Two spinless fermions in a triple well, in one dimension

Two spinless fermions (ħ = m = 1) move in the continuum on the whole line, in the potential v(x) = −3.5 exp(−(x + 2)²/0.5625) − 3.5 exp(−x²/0.5625) − 3 exp(−(x − 2)²/0.5625). They have the softened dipolar repulsion w(r) = 0.5/(r² + 0.5625)^(3/2). E is the lowest level, and E′ the second level.

Bounds, including those on v and orbital energies, are rounded outwards (lower ones down, upper ones up). Tabulated gaps come from the printed numbers.

Cutting the line at ±7 with Neumann conditions can only lower E, and v ≥ −0.001 outside. With one or two particles out there, their repulsion dropped and the rest bounded as below, the energy is at least −2.332 − 0.001 = −2.333 or −2 × 0.001 = −0.002. So a lower bound for |x| < 7 holds on the whole line, up to −2.333.

Inside the cuts, orbitals 1 to 4 have energies of at least −2.3312, −2.0060, −1.6406, −0.2896. Dropping w gives E ≥ −2.3312 − 2.0060 = −4.3372.

A preliminary trial state gives E ≤ −4.26. Bazley's inequality w ≥ P[P(w + c)⁻¹P]⁻¹P − c holds for any projection P and shift c > 0. If P keeps the orbital products with energy under the cutoff −4.26 + c, all others stay at or above −4.26, and a finite matrix gives the bound. For the orbitals (1,2) alone, ⟨w⟩ ≈ 0.304 − 0.231 ≈ 0.073 would become 1/1.784 − 0.5 ≈ 0.061 at c = 0.5. The cutoff −3.76 keeps (1,2) and (1,3), where 1/(w + 0.5) ≈ [[1.784, −0.049], [−0.049, 1.796]]. From unrounded entries and orbital energies, H becomes [[−4.276, 0.015], [0.015, −3.914]], which gives −4.277. The best trial state's main configurations in the first eight orbitals have these uncertified weights.
orbitals | energy | in that matrix's lowest state | in the best trial state
(1,2) | −2.3312 − 2.0060 = −4.3372 | 0.9982 | 0.9941
(2,3) | −2.0060 − 1.6406 = −3.6466 | left out | 0.0026
(1,3) | −2.3312 − 1.6406 = −3.9718 | 0.0018 | 0.0024
(2,4) | −2.0060 − 0.2896 = −2.2956 | left out | 0.0005
all others | – | under 0.0005 | 0.0004

Rayleigh–Ritz with walls at ±7 gives upper bounds, and gaps are relative to w's effect, 0.0680.
c | cutoff | Neumann states | lower | upper | gap | time
0.5 | −3.76 | 2 | −4.277 | −4.264 | 19% | 40 ms
2 | −2.26 | 6 | −4.2703 | −4.2678 | 3.7% | 40 ms
5 | 0.74 | 41 | −4.26935 | −4.26889 | 0.68% | 50 ms
10 | 5.74 | 121 | −4.269210 | −4.269142 | 0.10% | 70 ms
30 | 25.74 | 434 | −4.2691924 | −4.2691893 | 0.0046% | 0.27 s
So −4.2691924 ≤ E ≤ −4.2691893. Even without w, the enclosures of the orbital energies would leave a gap of 1.4×10⁻⁶. Removing one particle leaves one particle in [−2.33111, −2.33110], costing 1.9380793 to 1.9380924.

The same method encloses the other states.
state | bound without w (inside the cuts) | main orbitals and weight | lower | upper | minus E
second level | −3.9718 | (1,3), 99% | −3.9070444 | −3.9070412 | [0.3621449, 0.3621512]
third level | −3.6466 | (2,3), 99% | −3.5903636 | −3.5903602 | [0.6788257, 0.6788322]

Other repulsions give:
w | E | E′ − E
0.05/(r² + 0.5625)^(3/2) | [−4.32981, −4.32980] | [0.36500, 0.36502]
0.125/(r² + 0.5625)^(3/2) | [−4.31913, −4.31911] | [0.36437, 0.36441]
0.25/(r² + 0.5625)^(3/2) | [−4.30185, −4.30184] | [0.36347, 0.36349]
0.75/(r² + 0.5625)^(3/2) | [−4.23890, −4.23889] | [0.36160, 0.36162]